A gap from dropping squares of the density: two C–N π bonds and one lone pair of cyanic acid

Cyanic acid (CHNO, SMILES OC#N). It lies in the xy plane. Bond lengths in Å: C–N 1.14. We keep 6 electrons in 5 localized RHF/cc-pVDZ orbitals, and freeze the other 16. Filled in the mean field: 1 = sp(N), 2 = π(C–N), 3 = πz(C–N). Empty: 4 = π*(C–N), 5 = πz*(C–N).
H = Σ h_pq E_pq + ½ Σ (pq|rs) (E_pq E_rs − δ_qr E_ps), where E_pq = a†_p↑ a_q↑ + a†_p↓ a_q↓. It is defined by these rounded integrals, in millihartree, with h_pq = h_qp and (pq|rs) = (qp|rs) = (rs|pq). Any others are small, and are set to zero.
h11 = −3256, h22 = −2935, h33 = −2970, h44 = −2493, h55 = −2428, h12 = −1, h24 = 386, h35 = 373
(11|11) = 761, (11|22) = 483, (11|33) = 498, (11|44) = 498, (11|55) = 478, (22|22) = 539, (22|33) = 498, (22|44) = 531, (22|55) = 486, (33|33) = 548, (33|44) = 495, (33|55) = 525, (44|44) = 557, (44|55) = 509, (55|55) = 547
(12|12) = 39, (13|13) = 43, (14|14) = 58, (15|15) = 53, (23|23) = 22, (24|24) = 150, (25|25) = 15, (34|34) = 15, (35|35) = 145, (45|45) = 21
(11|24) = −164, (11|35) = −162, (22|24) = −31, (22|35) = −26, (33|24) = −37, (33|35) = −42, (44|24) = −16, (44|35) = −15, (55|24) = −4, (55|35) = −2
(12|14) = −44, (12|24) = −1, (13|15) = −44, (14|24) = 1, (15|25) = 1, (23|25) = −1, (23|34) = −3, (23|45) = 19, (24|35) = 118, (25|34) = 15, (25|45) = 1, (34|45) = −1

The aim is a proved window on the lowest singlet level of one symmetry, with a gap that comes from an operator below H whose levels can be written down. The exact low levels and their states were computed first, by diagonalization. No proof relies on them, but they were used to pose the problem, and help to choose the symmetry, where to start, which bounds to try or keep and when to stop. A ket such as |u22d0⟩ is the normalized, spin-adapted configuration with those occupations n1, n2, …, where u and d are single electrons that raise and lower the running spin by ½ (Condon–Shortley phases, creators in orbital order). Numbers are shown rounded, so 0.00 need not be exactly zero, and bounds are rounded outwards. Any number whose inputs aren't all shown comes from unrounded values, and a list of the lowest or largest may stop within a tie.

Setting up
Every term of H conserves the parity of n3 + n5. E₁ ≤ E₂ ≤ … are the levels of H on the 28 singlet configurations of 6 electrons with n3 + n5 even.
Measure energies from ⟨22200|H|22200⟩ = 2h11 + 2h22 + 2h33 + (11|11) + (22|22) + (33|33) + 4(11|22) + 4(11|33) + 4(22|33) − 2(12|12) − 2(13|13) − 2(23|23) = −2·3256 − 2·2935 − 2·2970 + 761 + 539 + 548 + 4·483 + 4·498 + 4·498 − 2·39 − 2·43 − 2·22 = −10766. The mean field of |22200⟩, F_pq = h_pq + Σ_r n_r [(pq|rr) − ½(pr|rq)], has F11 = −615, F22 = −495, F33 = −495, F44 = 332 and F55 = 337, with the rest at most 1 in size.
The lowest diagonal energies:
  |22200⟩ at 0
  ⟨u22d0|H|u22d0⟩ = F44 − F11 − (11|44) + 2(14|14) = 332 + 615 − 498 + 2·58 = 565 (sp(N) → π*)
  ⟨2u2d0|H|2u2d0⟩ = F44 − F22 − (22|44) + 2(24|24) = 332 + 495 − 531 + 2·150 = 596 (π → π*)
  ⟨22u0d|H|22u0d⟩ = F55 − F33 − (33|55) + 2(35|35) = 337 + 495 − 525 + 2·145 = 597 (πz → πz*)
  |22020⟩ at 809

A trial state for E₁
Let ψ be the normalized lowest state in a trial space of selected configurations, with the mean μ (an upper bound), the residual r = (H − μ)ψ and the variance σ² = |r|². Select |22200⟩. Then μ = 0.0 and σ² = 99700. Adding a configuration f, with residual r and Δ = H_ff − μ, should lower μ by the second-order gain √(Δ²/4 + r²) − Δ/2 ≈ r²/Δ. Each addition cancels its share of σ², but brings new residuals.
Candidates to add:
  |22002⟩ (πz² → πz*²): r = 145, Δ = 949, gain 22, share 21%
  |2uudd⟩ (π πz → π* πz*): r = −178, Δ = 1073.5, gain 29, share 32%
  |2udud⟩: r = −133, Δ = 834.5, gain 21, share 18%
  |20220⟩ (π² → π*²): r = 150, Δ = 926, gain 24, share 23%
  |02220⟩: r = 58, Δ = 1336, gain 2.5, share 3%
  |02202⟩: r = 53, Δ = 1406, gain 2.0, share 3%
Add all but |02220⟩ and |02202⟩, the best four of these for μ. Then μ = −65.6 and σ² = 10300. If the first level is E and the second is at least β > μ, then ⟨(H − E)(H − β)⟩ ≥ 0 gives Temple's bound E ≥ μ − σ²/(β − μ), whose last term is the loss.

Dropping every square
For any occupations ν, put ρ_pp = n_p − ν_p and, for p < q, ρ_pq = E_pq + E_qp. With a and b running over these pairs, H = c + Σ u_a ρ_a + W, where W = ½ Σ (a|b) ρ_a ρ_b and u_pq = h_pq + Σ_r [ν_r (pq|rr) − ½(pr|rq)]. Any part of W with a positive definite matrix is a sum of squares and can be dropped, as in Onsager's argument.
Take ν from |22200⟩, so that u_pq = F_pq + ½ Σ_r (ν_r − 1)(pr|rq):
  u11 = −615 + ½(761 + 39 + 43 − 58 − 53) = −249
  u22 = −495 + ½(39 + 539 + 22 − 150 − 15) = −277.5
  u33 = −495 + ½(43 + 22 + 548 − 15 − 145) = −268.5
  u44 = 332 + ½(58 + 150 + 15 − 557 − 21) = 154.5
  u55 = 337 + ½(53 + 15 + 145 − 21 − 547) = 159.5
  u24 = 0 + ½(−44 − 31 − 3 + 16 − 1) = −31.5
  u35 = 0 + ½(−44 − 1 − 42 + 1 + 2) = −42
  u12 = −2, u14 = 0.5
There W has the mean ½ Σ (pq|pq)⟨ρ_pq²⟩ = 58 + 53 + 150 + 15 + 15 + 145 = 436, so c = −436. The rounded matrix (a|b) is positive definite, by an exact check, once 0.5 is added to each (pq|pq) with p < q. As ρ_pq² ≤ 4, this shows that W ≥ −½·0.5·4·10 = −10. That leaves the one-electron operator 1144 + Σ u_pq E_pq. Rotating the orbitals within each symmetry to diagonalize u turns its diagonal into −248.9, −279.9, −272.6, 156.8 and 163.6. The lowest fillings in this sector:
  22200, one singlet: 1144 − 2·248.88 − 2·279.9 − 2·272.58 = −458.7
  12210, one singlet: −458.74 + 248.88 + 156.8 = −53.1
  22101, one singlet: −458.74 + 272.58 + 163.6 = −22.6
So E₁ ≥ −459 and E₂ ≥ −54. With β = −54, E₁ ≥ −65.64 − 10310/11.64 = −952.

Keeping squares within bonds
To keep more, split the orbitals into pieces, and keep back from W some squares within single pieces. Borrow ½ε ρ_pq² for each pair across pieces, with ε the least whole number that makes the rest positive definite given Σ ρ_pp = 0. For such a pair u ρ_pq − ½ε ρ_pq² ≥ −(|u| + ε) m, where m can be n_p + n_q, 2 or 4 − n_p − n_q, and we take these for ν_p + ν_q below, at and above 2. What remains is a sum of independent pieces, whose levels add.
The pieces are (2,4), (3,5) and orbital 1. With nothing kept, ε = 1 and level 2 is β = −57, with three electrons in (2,4) and one electron in orbital 1. Each round scans a grid of multiples for each square, and a grid of changes to all of them at once. Each row is the best of one scan.
Changing these multiples of squares, with any others as they were (a negative one is borrowed):
  20ρ24²: ε = 1, β = −37
  20(ρ35 + 0.1(ρ55 − ρ33))²: ε = 1, β = −29
  10(ρ22 + ρ44)²: ε = 1, β = −50
  10(ρ33 + ρ55)²: ε = 1, β = −57
  50ρ11²: ε = 1, β = −31
  10ρ24², 10(ρ35 + 0.1(ρ55 − ρ33))², 10(ρ22 + ρ44)², 10(ρ33 + ρ55)² and 10ρ11²: ε = 1, β = −6
Keep 10ρ24², 10(ρ35 + 0.1(ρ55 − ρ33))², 10(ρ22 + ρ44)², 10(ρ33 + ρ55)² and 10ρ11². Level 2 then has three electrons in (2,4) and one electron in orbital 1.
Changing these multiples of squares:
  15ρ24²: ε = 1, β = −1
  15(ρ35 + 0.1(ρ55 − ρ33))²: ε = 1, β = 4
  25(ρ22 + ρ44)²: ε = 1, β = 1
  25(ρ33 + ρ55)²: ε = 1, β = −6
  50ρ11²: ε = 1, β = 9
Keep 50ρ11². Level 2 then has three electrons in (2,4) and one electron in (3,5).
Changing these multiples of squares:
  15ρ24²: ε = 1, β = 14
  15(ρ35 + 0.1(ρ55 − ρ33))²: ε = 1, β = 15
  0(ρ22 + ρ44)²: ε = 1, β = −1
  0(ρ33 + ρ55)²: ε = 1, β = −1
  25ρ11²: ε = 1, β = 9
Keep 15(ρ35 + 0.1(ρ55 − ρ33))². Level 2 then has three electrons in (2,4) and one electron in (3,5). Another round finds nothing worth keeping.
Keeping 10ρ24² + 15(ρ35 + 0.1(ρ55 − ρ33))² + 10(ρ22 + ρ44)² + 10(ρ33 + ρ55)² + 50ρ11², an exact check allows ε = 1. The pairs across pieces take c to −445 and the u_pp to −245, −273.5, −266.5, 153.5 and 158.5. Each piece's levels, for 0, 1, 2, … electrons:
  (2,4): 587; 291, 723; singlets 15, 466, 880 and triplet 427; 171, 603; 347
  (3,5): 574; 289, 721; singlets 23, 486, 889 and triplet 426; 181, 613; 358
  orbital 1: 690; 295; 0
The lowest sums that can be a singlet:
  nothing excited: −445 + 15.32 + 22.73 + 0 = −406.95
  three electrons in (2,4) and one electron in (3,5): −445 + 171.2 + 288.6 + 0 = 14.8
  one electron in (2,4) and three electrons in (3,5): −445 + 291.2 + 180.6 + 0 = 26.8
So E₁ ≥ −407 and E₂ ≥ 14. With β = 14, E₁ ≥ −65.6 − 10310/79.6 = −196.

Keeping the Coulomb terms
For a diagonal bound, keep back C = ½κ Σ (pp|qq) ρ_pp ρ_qq − ½η Σ ρ_pp² from W, and borrow ½ε ρ_pq² for each p < q, with ε large enough that the rest is positive definite given Σ ρ_pp = 0. Since ρ_pq is at most m = 2 − |n_p + n_q − 2| in size, H is at least the diagonal B = c + Σ u_pp ρ_pp + C − Σ |u_pq| m − ½ε Σ m². Scan 21 pairs of κ and η. With β for level 2 of B, these rows have the best pair and some others:
  κ = 0 and η = 0: ε = 0.5, β = −160.5
  κ = 0.5 and η = 0: ε = 69.5, β = −770.5
  κ = 0.8 and η = 0: ε = 569, β = −7639
  κ = 1 and η = 5: ε = 6431, β = −89704
  κ = 1 and η = 10: ε = 3083, β = −42842
  κ = 1 and η = 20: ε = 1409, β = −19426
  κ = 1 and η = 40: ε = 572, β = −7748
With κ = 0 and η = 0, an exact check allows ε = 0.5, and B is lowest in this sector for these occupations:
  22200, one singlet: −436 + 0 + 0 − 148 − 6 = −590
  22101, one singlet: −436 + 428 + 0 − 148 − 4.5 = −160.5
  21210, one singlet: −436 + 432 + 0 − 149.5 − 4.5 = −158
So E₁ ≥ −590 and E₂ ≥ −161. With β = −161, which isn't above μ, there's no bound yet.

Giving the squares back to the lowest configurations
On |22200⟩, |22u0d⟩, |2u2d0⟩ and |u22d0⟩, B is −590, −160.5, −158 and −155.5, whereas H_ff is 0, 597, 596 and 565. On the rest, B ≥ 265. Of five such sets of lowest configurations that were tried, this one best combines a wide gap with a small matrix.
Let i and j run over a model space, and on the span of the other configurations let H be at least a diagonal matrix with entries b_f > e. Completing the square in their amplitudes folds them into the effective Hamiltonian M_ij = H_ij − Σ_f H_if H_fj/(b_f − e) (Löwdin's partitioning). As H − e has no more negative eigenvalues than M − e, and M falls as e rises, level k is at least the lesser of e and M's k-th eigenvalue.
Fold into |22200⟩, |22u0d⟩, |2u2d0⟩ and |u22d0⟩, with b_f = B_f and e = 90. This e is a round value near the best one, which was found numerically. The largest terms:
  |22002⟩: couplings 145, 57, 0, 0; H_ff = 949, b_f − e = 176
  |2uudd⟩: couplings −178, −36, −13, 0; H_ff = 1073.5, b_f − e = 177.5
  |2u0d2⟩: couplings 0, 221, 145, 0; H_ff = 1584, b_f − e = 608
  |20220⟩: couplings 150, 0, 21, 1.4; H_ff = 926, b_f − e = 181
  |20u2d⟩: couplings 0, 150, 221, 0; H_ff = 1562, b_f − e = 610.5
  |ud220⟩: couplings −1.4, 0, −2, −192; H_ff = 1003, b_f − e = 185
Then:
  M11 = 0 − 178²/177.5 − 150²/181 − 145²/176 − … = −555
  M22 = 597 − 221²/608 − 150²/610.5 − 57²/176 − … = 427
  M33 = 596 − 221²/610.5 − 145²/608 − 62²/186 − … = 452
  M44 = 565 − 192²/185 − 134²/180 − 127²/180 − … = 100
  M12 = 0 − 145·57/176 − 178·36/177.5 − 133·26/177.5 + … = −117
M's lower triangle:
  |22200⟩: −555
  |22u0d⟩: −117, 427.4
  |2u2d0⟩: −57, 106, 452
  |u22d0⟩: −2, −2, 0.4, 100
Its eigenvalues are −571, 100, 336 and 560. So E₂ ≥ 90. With β = 90, E₁ ≥ −65.6 − 10300/156 = −132.

Improving the trial state for E₁
Candidates to add:
  |2u0d2⟩: r = −0.11·88 − 0.091·62 − 0.10·36 = −19, Δ = 1650, gain 0.22, share 4%
  |20022⟩ (π² πz² → π*² πz*²): r = −0.12·145 − 0.113·150 − 0.091·178 − 0.10·133 = −64, Δ = 2019, gain 2.0, share 40%
  |02220⟩ (sp(N)² → π*²): r = 0.977·58 − 0.12·39 = 52, Δ = 1402, gain 1.9, share 26%
  |02202⟩ (sp(N)² → πz*²): r = 0.977·53 − 0.11·43 = 47, Δ = 1472, gain 1.5, share 21%
Add |20022⟩, |02220⟩ and |02202⟩, the best three of these for the window. Then μ = −71.1 and σ² = 2060. So E₁ ≥ −71.07 − 2060/161 = −83.9. From here, aim for a window of at most 5 on E₁.
The largest |r| are 21 on |02u2d⟩, 20 on |0u2d2⟩ and 16 on |2u0d2⟩. Totals above each cut:
  above 20: two configurations, gain 0.41, share 42%
  above 10: eight configurations, gain 1.4, share 93%
  above 1: 12 configurations, gain 1.5, share 99.95%
This step's goal is to bring the window on E₁ below 4.6. Of the cuts on |r| that were tried (20 and 10), take the highest that meets the goal. Add all above 10, which takes the trial space from eight to 16 configurations. Then μ = −72.284 and σ² = 27.7. So E₁ ≥ −72.284 − 27.7/162 = −72.455.

Result
So E₁ lies in [−72.455, −72.284], a window of 0.171. Diagonalization gives E₁ = −72.3041 and E₂ = 363 (computed).
Temple's loss with each β, for the states with σ² = 10300 and 27.7:
  no squares kept, β = −54: 890 and 1.5
  squares within bonds, β = 14: 130 and 0.32
  Coulomb terms, β = −161: no bound
  folding, β = 90: 66 and 0.17
  the exact E₂, β = 363: 24 and 0.064

A second case: one C–N π bond and one lone pair of cyanic acid with its C–O–H angle at 180°

Cyanic acid (CHNO, SMILES OC#N), with its C–O–H angle set to 180°. Bond lengths in Å: C–N 1.14. We keep 4 electrons in 3 localized RHF/6-31G* orbitals, and freeze the other 18. Filled in the mean field: 1 = p(O), 2 = π(C–N). Empty: 3 = π*(C–N).
Now H has these integrals:
h11 = −1890, h22 = −1577, h33 = −1206, h12 = −96, h13 = 35, h23 = −99
(11|11) = 738, (11|22) = 276, (11|33) = 343, (22|22) = 547, (22|33) = 527, (33|33) = 546
(12|12) = 8, (13|13) = 42, (23|23) = 146
(11|12) = 17, (11|13) = −108, (11|23) = 68, (22|12) = −10, (22|13) = 51, (22|23) = −37, (33|13) = 40, (33|23) = −7
(12|23) = 30, (13|23) = −10

The aim is a proved window on the lowest singlet level, with a gap that comes from an operator below H whose levels can be written down. Again the exact levels and states were used to pose the problem, and help to choose where to start, which bounds to try or keep and when to stop.

Setting up
E₁ ≤ E₂ ≤ … are the levels of H on the 6 singlet configurations of 4 electrons.
Measure energies from ⟨220|H|220⟩ = 2h11 + 2h22 + (11|11) + (22|22) + 4(11|22) − 2(12|12) = −2·1890 − 2·1577 + 738 + 547 + 4·276 − 2·8 = −4561. The mean field of |220⟩ has F11 = −608, F22 = −486, F33 = 346 and F12 = −89, with the rest at most 1 in size.
The lowest diagonal energies:
  |220⟩ at 0
  ⟨2ud|H|2ud⟩ = F33 − F22 − (22|33) + 2(23|23) = 346 + 486 − 527 + 2·146 = 597 (π → π*)
  ⟨u2d|H|u2d⟩ = F33 − F11 − (11|33) + 2(13|13) = 346 + 608 − 343 + 2·42 = 695 (p(O) → π*)
  ⟨202|H|202⟩ = 2F33 − 2F22 + (22|22) + (33|33) − 4(22|33) + 2(23|23) = 2·346 + 2·486 + 547 + 546 − 4·527 + 2·146 = 941 (π² → π*²)
  |ud2⟩ at 1064

A trial state for E₁
Select |220⟩. Then μ = 0.0 and σ² = 23280.
Candidates to add:
  |202⟩: r = 146, Δ = 941, gain 22, share 92%
  |022⟩: r = 42, Δ = 1904, gain 0.93, share 8%
Add |202⟩, the best one of these for μ. Then μ = −22.1 and σ² = 2510. Instead, |022⟩ gives μ = −0.9, σ² = 21600.

Dropping every square
Take ν from |220⟩, so that u_pq = F_pq + ½ Σ_r (ν_r − 1)(pr|rq):
  u11 = −608 + ½(738 + 8 − 42) = −256
  u22 = −486 + ½(8 + 547 − 146) = −281.5
  u33 = 346 + ½(42 + 146 − 546) = 167
  u13 = −1 + ½(−108 + 30 − 40) = −60
  u12 = −80.5, u23 = −15
There W has the mean ½ Σ (pq|pq)⟨ρ_pq²⟩ = 42 + 146 = 188, so c = −188. The matrix (a|b) is positive definite, by an exact check, so W ≥ 0. That leaves the one-electron operator 887 + Σ u_pq E_pq. Rotating the orbitals to diagonalize u turns its diagonal into −190.7, −355.2 and 175.4. The lowest fillings in this sector:
  220, one singlet: 887 − 2·190.7 − 2·355.2 = −204.8
  121, one singlet: −204.8 + 190.7 + 175.4 = 161.3
  211, one singlet: −204.8 + 355.2 + 175.4 = 325.8
So E₁ ≥ −205 and E₂ ≥ 161. With β = 161, E₁ ≥ −22.1 − 2510/183 = −35.9.

Keeping the Coulomb terms
Scan 21 pairs of κ and η. With β for level 2 of B, these rows have the best pair and some others:
  κ = 0 and η = 0: ε = 0, β = 19.5
  κ = 0.5 and η = 0: ε = 37.5, β = −13
  κ = 0.8 and η = 0: ε = 177.5, β = −427
  κ = 1 and η = 5: ε = 4272.5, β = −16514
  κ = 1 and η = 10: ε = 2096.5, β = −7830
  κ = 1 and η = 20: ε = 1010, β = −3524
  κ = 1 and η = 40: ε = 468, β = −1436
With κ = 0 and η = 0, an exact check allows ε = 0, and B is lowest in this sector for these occupations:
  220, one singlet: −188 + 0 + 0 − 150 + 0 = −338
  121, one singlet: −188 + 423 + 0 − 215.5 + 0 = 19.5
  211, one singlet: −188 + 448.5 + 0 − 170.5 + 0 = 90
So E₁ ≥ −338 and E₂ ≥ 19. With β = 19, E₁ ≥ −22.1 − 2510/41.1 = −84.

Giving the squares back to the lowest configurations
On |220⟩, |u2d⟩, |2ud⟩ and |022⟩, B is −338, 19.5, 90 and 377, whereas H_ff is 0, 695, 597 and 1904. On the rest, B ≥ 447. Of three such sets of lowest configurations that were tried, this one best combines a wide gap with a small matrix.
Fold into |220⟩, |u2d⟩, |2ud⟩ and |022⟩, with b_f = B_f and e = 395. This e is a round value near the best one, which was found numerically. The largest terms:
  |202⟩: couplings 146, −42, 42, 8; H_ff = 941, b_f − e = 123
  |ud2⟩: couplings 14, 75, 42, −136; H_ff = 1064, b_f − e = 52.5
Then:
  M11 = 0 − 146²/123 − 14²/52.5 = −177
  M22 = 695 − 75²/52.5 − 42.4²/123 = 573
  M33 = 597 − 42²/52.5 − 42²/123 = 549
  M44 = 1904 − 135.8²/52.5 − 8²/123 = 1552
  M24 = 208 + 75·136/52.5 + 42·8/123 = 405
M's lower triangle:
  |220⟩: −177
  |u2d⟩: 29, 573
  |2ud⟩: −62, 24, 549
  |022⟩: 69, 405, 106, 1552
Its eigenvalues are −186, 426, 547 and 1710. So E₂ ≥ 395. With β = 395, E₁ ≥ −22.1 − 2510/417 = −28.2.
Keeping squares within bonds was also tried, and gives β = 106 (computed), so it isn't used.

Improving the trial state for E₁
Candidates to add:
  |2ud⟩: r = −0.15·42.4 = −6.36, Δ = 619, gain 0.065, share 2%
  |ud2⟩ (p(O) π → π*²): r = 0.15·98 + 0.989·14.1 = 28.6, Δ = 1086, gain 0.75, share 33%
  |022⟩ (p(O)² → π*²): r = 0.989·42 − 0.15·8 = 40.3, Δ = 1926, gain 0.84, share 65%
Add |ud2⟩ and |022⟩, the best two of these for the window. Then μ = −23.899 and σ² = 62.8. So E₁ ≥ −23.8986 − 62.8/419 = −24.049.

Result
So E₁ lies in [−24.049, −23.898], a window of 0.151. Diagonalization gives E₁ = −23.9961 and E₂ = 545 (computed).
Temple's loss with each β, for the states with σ² = 2510 and 62.8:
  no squares kept, β = 161: 14 and 0.34
  Coulomb terms, β = 19: 61 and 1.5
  folding, β = 395: 6.0 and 0.15
  the exact E₂, β = 545: 4.4 and 0.11